A quantum dot of ten unit cubes in three layers

Layer 1:
· · ·
A · ·
B C ·

Layer 2:
· D ·
E F G
H I ·

Layer 3:
· · ·
· · ·
J · ·

Layers are stacked along z, with x to the right and y up the page. Bound the lowest eigenvalue λ of the continuum −∇² in the union of A to J, with ψ = 0 on its surface. Which shared faces matter most to the lower bound?

Bounds are rounded outwards (lower ones down, upper ones up). Gaps and losses come from the printed bounds.

Enlarging the dot lowers λ, so the enclosing 3×3×3 box gives λ ≥ π²(1/9 + 1/9 + 1/9) ≥ 3.289. The ball of the same volume 10, with a radius just under 1.3366, lies lower too (Faber–Krahn), so λ ≥ π²/1.3366² ≥ 5.524. Along a wall-to-wall chord of length ℓ, the kinetic energy is at least π²/ℓ² per unit probability. Summed over the axis-parallel chords through a point, 1/ℓ² is 1/9 + 1/4 + 1/4 = 11/18 in B, E, H and I; 1/9 + 1/9 + 1 = 11/9 in F; 1/4 + 1/4 + 1 = 3/2 in A and C; 1/9 + 1 + 1 = 19/9 in D, G and J. So λ ≥ 11π²/18 ≥ 6.031.

A plane section, which costs at least its own lowest level (certified separately), can replace two of the chords. Each cube then pays for its section and for the chord normal to it.

normal | sections and their lower bounds | a cheapest cube | λ ≥
x | ABEHJ 4.69; CDFI 9.35; G 19.73 | E: 4.69 + π²/9 | 5.78
y | BCHIJ 4.69; AEFG 9.35; D 19.73 | I: 4.69 + π²/9 | 5.78
z | DEFGHI 4.31; ABC 9.58; J 19.73 | H: 4.31 + π²/9 | 5.40

The inscribed 1×2×2 box ABEH gives λ ≤ 3π²/2 ≤ 14.81. A better trial state mixes the normalized ground states of three boxes, each extended by zero: u₁ on ABEH (1×2×2, level 14.81), u₂ on BCHI (2×1×2, level 14.81) and u₃ on EFHI (2×2×1, level 14.81). Where they overlap, (∫uᵢuⱼ, ∫∇uᵢ·∇uⱼ) is (0.360, 2.67) for u₁u₂, u₁u₃ and u₂u₃. These are rounded to the safe side, and ψ = u₁ + u₂ + u₃ has ∫ψ² ≥ 5.16 and ∫|∇ψ|² ≤ 60.45, so λ ≤ 11.72.

Hersch's method gives each shared face its own number p, and adds p∫ψ² over that face to the energy on one side and −p∫ψ² on the other, which changes nothing in total. Each cube then separates into intervals with these Robin coefficients at their ends (∞ at walls), and λ is at least the lowest cube's level. The table gives each interval's two coefficients and its ground state, with rounded constants and coordinates measured within the cube, and adds up the exact levels, each rounded down.

cube | x ends: ground state | y | z | level ≥
A | (∞, ∞): sin(πx) | (−1, ∞): (1−y) | (∞, −1.2): sinh(0.790z) | 9.86 − 0.63 = 9.23
B | (∞, 1): sin(2.03x) | (∞, 1): sin(2.03y) | (∞, −0.6): sin(1.05z) | 4.11 + 4.11 + 1.10 = 9.32
C | (−1, ∞): (1−x) | (∞, ∞): sin(πy) | (∞, −1.2): sinh(0.790z) | 9.86 − 0.63 = 9.23
D | (∞, ∞): sin(πx) | (−3.2, ∞): sinh(3.19(1−y)) | (∞, ∞): sin(πz) | 9.86 − 10.18 + 9.86 = 9.54
E | (∞, 0.8): sin(1.96x) | (−0.6, ∞): sin(1.05(1−y)) | (1.2, ∞): sin(2.09(1−z)) | 3.83 + 1.10 + 4.37 = 9.30
F | (−0.8, 3.2): sinh(0.299(1−x) + 0.094) | (−0.8, 3.2): sinh(0.299(1−y) + 0.094) | (∞, ∞): sin(πz) | −0.09 − 0.09 + 9.86 = 9.68
G | (−3.2, ∞): sinh(3.19(1−x)) | (∞, ∞): sin(πy) | (∞, ∞): sin(πz) | −10.18 + 9.86 + 9.86 = 9.54
H | (∞, 0.6): sin(1.88x) | (∞, 0.6): sin(1.88y) | (0.6, 3.2): sin(1.51(1−z) + 0.44) | 3.53 + 3.53 + 2.27 = 9.33
I | (−0.6, ∞): sin(1.05(1−x)) | (∞, 0.8): sin(1.96y) | (1.2, ∞): sin(2.09(1−z)) | 1.10 + 3.83 + 4.37 = 9.30
J | (∞, ∞): sin(πx) | (∞, ∞): sin(πy) | (−3.2, ∞): sinh(3.19(1−z)) | 9.86 + 9.86 − 10.18 = 9.54

Hence λ ≥ 9.23, set by A and C, which beats the planes' 5.78. Subdividing tightens this. Each row below uses the optimal p on its grid for the lower bound, and Rayleigh–Ritz with piecewise triquadratic functions for the upper one. Graded parts grow as 1:3:5 from both ends.

parts per side | numbers p | functions | lower | upper | gap/upper | time
1 | 12 | 25 | 9.36 | 10.62 | 12% | 10 ms
2 equal | 168 | 387 | 9.59 | 10.36 | 7.4% | 40 ms
4 equal | 1632 | 4039 | 9.88 | 10.27 | 3.8% | 0.4 s
4 graded | 1632 | 4039 | 9.98 | 10.24 | 2.5% | 0.4 s
6 graded | 5832 | 14795 | 10.09 | 10.22 | 1.3% | 3.0 s

The undivided cubes give 9.362 with optimal p. Here one face at a time is held at p = 0, a plain Neumann cut, and the others are re-optimized.

face | size of its best p | λ ≥ | loss
H–J | 3.23 | 8.778 | 0.584
A–E or C–I | 1.22 | 9.069 | 0.293
E–H or H–I | 0.63 | 9.142 | 0.220
E–F or F–I | 0.87 | 9.173 | 0.189
A–B or B–C | 0.94 | 9.198 | 0.164
D–F or F–G | 3.23 | 9.252 | 0.110
B–H | 0.53 | 9.253 | 0.109